Zero-range trimers of two identical ⁸⁷Sr fermions and one ⁷Li atom

Two identical ⁸⁷Sr fermions and one ⁷Li atom are at rest in the continuum, with orbital angular momentum L = 1. Units are such that ħ²/2m = 7/87 and 1. The ⁸⁷Sr–⁷Li pairs alone have zero-range s-wave forces, which act only while the third particle's wave number q is below Λ = 1. The scattering length is a = 3000, 1000, 100, 20 or 5. Enclose the trimers' energies E = −B.

Bounds and ranges are rounded outwards (lower ends down, upper ends up), with λ rounded up. Percentage excesses come from the printed bounds.

Counting levels. Below the dimer threshold, the number of levels under −B equals the number of eigenvalues above 1 of the Skorniakov–Ter-Martirosian kernel K(q, q′) on 0 < q < Λ (Birman–Schwinger). With k = ħ²/2m, a pair ij and its spectator l have kinetic energy κp² + νq², where κ = kᵢ + kⱼ and ν = kₗ + kᵢkⱼ/κ, and d(q) is the pair's inverse scattering amplitude. Passing a particle k from a pair κ to a pair κ′ contributes w/(π sin φ) times the Legendre function Q₁(z) = z artanh(1/z) − 1, where sin φ = k/√(κκ′) and w counts the exchanges; the signs from Fermi statistics and from odd L cancel:
⁸⁷Sr–⁷Li has κ = 94/87 and ν ≈ 0.1549, so d(q) = √(0.1434q² + (87/94)B) − 1/a;
w = 1 and sin φ ≈ 0.9255 give K ≈ 0.3439 Q₁[((94/87)q² + (94/87)q′² + B)/(2qq′)]/√(d(q) d(q′)).
These decimals are rounded, and everything is calculated from the unrounded κ, ν and sin φ.

Scale invariance. At B = 1/a = 0 and without the cut-off, K multiplies q^(is − 1/2) by 2[s cosh(φs) − cot φ sinh(φs)]/[(1 + s²) sin 2φ sinh(πs/2)]. At s = 0 and φ ≈ 1.182438 this becomes 4(1 − φ cot φ)/(π sin 2φ), which is at most λ = 0.9377. Since Q₁ is positive and falls as B grows, Schur's test rules out levels below −B if d(q) ≥ λq√(ν/κ) for all q < Λ. Take a = 100, where the threshold is at B ≈ 0.0001080. As λ < 1 there is no Efimov effect, and B ≤ κ/[a²(1 − λ²)] ≤ 0.000896 whatever the cut-off.

Sharper tests. A trace of K² or K⁴ below 1 also excludes levels. For two-sided bounds, K is interpolated at n Gauss points on each of about 16 panels (more at shallower depths). Analyticity bounds the error in the Hilbert–Schmidt norm by a δ ∝ 3⁻ⁿ, and no eigenvalue moves by more. For the lowest level:
test | B ≥ | B ≤ | its excess over the best lower bound | time
Schur's test | – | 0.000896 | 393% | <0.01 s
tr K² < 1 | – | 0.000848 | 367% | 0.08 s
tr K⁴ < 1 | – | 0.000246 | 35% | 0.1 s
n = 7, δ ≈ 0.98 | – | – | skipped, as δ is large | 0.04 s
n = 10, δ ≈ 0.036 | 0.00015 | 0.00023 | 27% | 0.2 s
n = 14, δ ≈ 0.00045 | 0.0001813 | 0.0001822 | 0.26% | 0.2 s
n = 19, δ ≈ 1.8×10⁻⁶ | 0.000181731 | 0.000181736 | 0.0028% | 0.3 s
At that level K's largest eigenvalues in size are about 1.000, 0.718, 0.480, 0.311 and 0.202; all but the 1 are slack in the traces. As the depth below threshold shrinks, the three highest eigenvalues rise (uncertified; the trace runs over all, unrounded):
depth | first | second | third | tr K²
0.007 | 0.5852 | 0.2630 | 0.1192 | 0.4301
0.0007 | 0.8010 | 0.4973 | 0.2888 | 1.016
7×10⁻⁵ | 1.006 | 0.7229 | 0.4843 | 1.941
7×10⁻⁶ | 1.288 | 0.8728 | 0.6280 | 3.149
7×10⁻⁷ | 1.444 | 0.9269 | 0.6803 | 3.815
7×10⁻⁹ | 1.481 | 0.9397 | 0.6923 | 3.983

The spectrum, with n = 19 (14 for the last column) and up to five levels. Depths are measured from the threshold.
a | threshold B | depths of the levels | any other is shallower than
3000 | 1.201×10⁻⁷ | [9.653×10⁻⁸, 9.655×10⁻⁸] | 1×10⁻¹¹
1000 | 1.080×10⁻⁶ | [8.566×10⁻⁷, 8.568×10⁻⁷] | 1×10⁻¹⁰
100 | 0.0001080 | [7.368×10⁻⁵, 7.369×10⁻⁵] | 1×10⁻⁸
20 | 0.002701 | [0.001163, 0.001164] | 3×10⁻⁷
5 | 0.04322 | [0.005458, 0.005459] | 4×10⁻⁶